Certified bond orders and charges of a C₁₂H₈ hydrocarbon with three pentagons in the Hubbard model

The molecule is C₁₂H₈, with the SMILES C=C1C=C2C=CC3=CC(=C)C1=C23. Its 12 carbons, numbered in that order, have one π orbital each, and the 14 bonds are 1–2–…–10, 11–12, 2–11, 4–12, 7–12 and 9–11. The Hamiltonian is H = −t Σ hᵢⱼ + U Σ nᵢ↑nᵢ↓, where hᵢⱼ = Σσ (c†ᵢσ cⱼσ + h.c.) hops along a bond. Here t = 1 and U = 2, so energies are in units of t.

Consider the lowest state of this finite lattice model with 12 π electrons and total spin S = Sᶻ = 0, or the equal mixture if there are several. We bound its expectation values of 12 local operators X, such as h₁₂, n₁₁, n₁↑n₁↓ and S₁·S₂. A bond's order is ⟨hᵢⱼ⟩/2.

Bounds are rounded outwards (lower ones down, upper ones up, after a tiny safety margin that can shift even round values). Ratios and percentages come from the printed numbers.

The Hückel levels are −2.572, −1.698, −1.683, −0.831, −0.752, −0.358, 0.194, 0.285, 1.310, 1.919, 2.033 and 2.153, so 12 free electrons close a shell below a gap of 0.552. Atom by atom, the frontier orbitals are (0.06, 0.02, −0.50, −0.20, 0.31, 0.31, −0.20, −0.50, 0.02, 0.06, 0.44, 0.11) at −0.358 and (0.56, −0.11, −0.19, 0.15, −0.12, −0.12, 0.15, −0.19, −0.11, 0.56, −0.35, 0.29) at 0.194. A Lanczos vector of spin 0 over 853,776 determinants shows that the lowest singlet has ⟨H⟩ ≤ −10.6128, against −9.7649 for the best determinant found, a correlation energy of 0.8479. So that singlet's ⟨X⟩ lies between the least and greatest values over all moments that obey its ceiling on ⟨H⟩, make ⟨A†B⟩ a positive semidefinite matrix, and have ⟨A†Z⟩ = 0 for Z = Σnᵢ − 12 and the total Sᶻ and S⁺. They are also invariant under spin rotations and the symmetry (1↔10, 2↔9, 3↔8, 4↔7, 5↔6). A and B run over 1, cᵢσ, nᵢ, nᵢ↑nᵢ↓, cᵢ↑cᵢ↓ and the spins Sᵢ and the families below, together with adjoints, spin-rotated images and i ↔ j.

level | added | moments | ⟨H⟩ ≥ | room under the ceiling | room/correlation energy | seconds for all X
1 | nᵢ↓cᵢ↑ on the 12 atoms | 364 | −11.3817 | 0.7689 | 91% | 5.5
2 | Sᶻᵢcⱼ↑ + S⁻ᵢcⱼ↓ on the 14 bonds | 822 | −10.9383 | 0.3255 | 38% | 28
3 | c†ⱼ↓cᵢ↑cᵢ↓ on the 14 bonds | 1556 | −10.9228 | 0.3100 | 37% | 110
4 | stationarity conditions, ⟨[H, A†B]⟩ = 0, true of any eigenstate, for A and B of the form cᵢ↑ or nᵢ↓cᵢ↑ | 1639 | −10.9136 | 0.3008 | 35% | 150

Each end of each interval on ⟨X⟩ has its own verified certificate.

X | free electrons | level 1 | level 2 | level 3 | level 4 | symmetry-averaged trial state
h₁₂ | 1.530 | [0.46, 1.87] | [0.88, 1.78] | [0.895, 1.772] | [1.015, 1.641] | 1.506
h₂₃ | 0.933 | [0.11, 1.61] | [0.33, 1.39] | [0.349, 1.373] | [0.496, 1.234] | 0.810
h₂,₁₁ | 0.821 | [0.05, 1.34] | [0.27, 1.21] | [0.290, 1.197] | [0.433, 1.095] | 0.726
h₃₄ | 1.390 | [0.26, 1.76] | [0.65, 1.66] | [0.672, 1.647] | [0.784, 1.531] | 1.363
h₄₅ | 0.913 | [0.10, 1.69] | [0.36, 1.48] | [0.374, 1.458] | [0.515, 1.330] | 0.864
h₁₂ − h₂,₁₁ | 0.709 | [−0.65, 1.60] | [−0.17, 1.36] | [−0.151, 1.336] | [0.035, 1.106] | 0.780
n₁ | 0.678 | [0.51, 1.37] | [0.61, 1.22] | [0.629, 1.204] | [0.776, 1.083] | 0.891
n₁₁ | 1.095 | [0.40, 1.63] | [0.62, 1.45] | [0.635, 1.435] | [0.791, 1.246] | 1.059
n₁↑n₁↓ | 0.115 | [−0.01, 0.41] | [0.00, 0.28] | [0.007, 0.271] | [0.049, 0.200] | 0.099
n₁₁↑n₁₁↓ | 0.300 | [−0.01, 0.66] | [0.01, 0.50] | [0.016, 0.485] | [0.053, 0.365] | 0.217
S₁·S₂ | −0.219 | [−0.69, 0.69] | [−0.53, −0.13] | [−0.521, −0.140] | [−0.435, −0.189] | −0.364
S₂·S₁₁ | −0.063 | [−0.67, 0.67] | [−0.35, 0.10] | [−0.335, 0.087] | [−0.318, 0.074] | −0.068

Level 4 proves that bond 1–2 has a higher order than 2–11. No level proves that the interaction lowers ⟨n₁↑n₁↓⟩, that the interaction lowers ⟨S₁·S₂⟩, that atom 11 has a negative π charge or that atom 1 has a positive π charge, as in the trial state. Subtracting level 4's intervals of h₁₂ and h₂,₁₁ would give [−0.080, 1.208], 1.20 times as wide as bounding the difference itself. Stationarity narrows the intervals by 7% for S₂·S₁₁ up to 47% for n₁.

A worse trial state raises the ceiling. At level 3 the interval for h₂,₁₁ then grows like this:

ceiling raised by | room | interval | width/√room
0 | 0.3100 | [0.290, 1.197] | 1.6
0.3 | 0.6100 | [0.087, 1.306] | 1.6
0.9 | 1.2100 | [−0.203, 1.397] | 1.5
5 | 5.3100 | [−1.250, 1.415] | 1.2

From the first row to the third, the width goes as the room to the power 0.42.